O(3) quantum rotors on the face-centred cubic lattice

Each site of the infinite face-centred cubic lattice has a unit vector n with 3 components, whose squared angular momentum L² has levels l(l + 1). A site has 12 neighbours.
H = ½ Σ L_i² − (3/2) Σ_⟨ij⟩ n_i·n_j.
Bound the ground-state energy per site, e.

Bounds are rounded outwards (lower ones down, upper ones up). Gaps come from the printed bounds.

Write the coupling as −9n·γn, where the matrix γ has 1/12 on bonds. Then −1 ≤ γ ≤ 1, and dropping L² gives e ≥ −9. Next give each bond the share |γ_ij| of its ends' kinetic energy. Its ground state is rotation invariant, and there it is |γ_ij| times the pendulum L² − 18 cos θ, with cos θ = n_i·n_j, which is tridiagonal on the zonal harmonics C_l, since cos θ C_l = ((l + 1)C_(l+1) + l C_(l−1))/(2l + 1). Its off-diagonal entries are negative, so putting any positive numbers in place of the C_l bounds it by the least ratio of a row's value to its C_l. Successive ratios C_l/C_(l−1) = 0.694, 0.49, 0.355, 0.267, 0.251, 1, 1, … give at least −12.53. The shares add up to ½ per site, so e ≥ −6.265.

Completing a square gives L_i² ≥ div F_i − F_i² for any tangent field F_i. For a matrix B = b(γ), let F_i be the part of (Bn)_i tangent to the sphere, and s = n_i·(Bn)_i. Then L_i² ≥ 2(B_ii − s) + s² − (Bn)_i², and s² − 2s ≥ −1. What is left of H is a quadratic form in unit vectors, which its extreme eigenvalue bounds, so
e ≥ tr b − 1/2 − ½ max(b² + 18γ),
with the trace taken per site and the maximum over −1 ≤ γ ≤ 1. Closed walks give tr γ² = 12/12² = 1/12, tr γ³ = 48/12³ = 1/36, tr γ⁴ = 540/12⁴, tr γ⁵ = 4320/12⁵ and tr γ⁶ = 42240/12⁶, while tr γ = 0.
b = 3.27 − 2.75γ has tr b = 3.27 and b² + 18γ = 10.6929 + 0.015γ + 7.5625γ² ≤ 18.271, so e ≥ −6.366.
b = 4.23 − 2.35γ − 1.8γ² has tr b = 4.08 and b² + 18γ = 17.8929 − 1.881γ − 9.7055γ² + 8.46γ³ + 3.24γ⁴ ≤ 18.007, so e ≥ −5.424.
b = 4.24 − 2.17γ − 1.21γ² − 0.8γ³ has tr b ≈ 4.11694 and b² + 18γ = 17.9776 − 0.4016γ − 5.5519γ² − 1.5326γ³ + 4.9361γ⁴ + 1.936γ⁵ + 0.64γ⁶ ≤ 18.004, so e ≥ −5.386.
The spherical model's b = √(18 − 18γ) has tr b ≥ 4.1803 by Gauss quadrature, so e ≥ −5.320, which is the spin-wave energy less 1/2.

From above, independent rotors with |ψ|² = exp(κ cos θ) have ⟨cos θ⟩ = m(κ) = coth κ − 1/κ and energy ¼κm − 9m². At κ = 7.9, m = 0.8734 and e ≤ −5.140.

The table collects the lower bounds, by the degree of b. Gaps to −5.140 are relative to the best trial state's zero-point energy, −5.140 + 9 = 3.860.
method | e ≥ | gap | seconds
single bonds | −6.265 | 29% | –
degree 1 | −6.366 | 32% | 0.006
degree 2 | −5.424 | 7.4% | 0.009
degree 3 | −5.386 | 6.4% | 0.01
degree 5 | −5.333 | 5.0% | 0.03
degree 8 | −5.322 | 4.7% | 0.1
square root | −5.320 | 4.7% | 0.2
So −5.320 ≤ e ≤ −5.140. Second-order perturbation theory gives −(6 × 9/4)/6 ≈ −2.250, above a trial state. Spin waves give −9 + 4.180 ≈ −4.82, above a trial state.

With the coupling scaled, and the better lower bound's gap relative to the size of the upper bound:
factor | e ≥ (bonds) | e ≥ (square root) | e ≤ | state | gap
1/8 | −0.341 | −0.148 | −0.056 | product | 164%
1/4 | −1.017 | −0.660 | −0.527 | product | 25%
1/2 | −2.640 | −2.045 | −1.887 | product | 8.4%
2 | −14.022 | −12.589 | −12.376 | product | 1.7%
4 | −30.264 | −28.140 | −27.890 | product | 0.90%
16 | −132.36 | −127.78 | −127.40 | product | 0.30%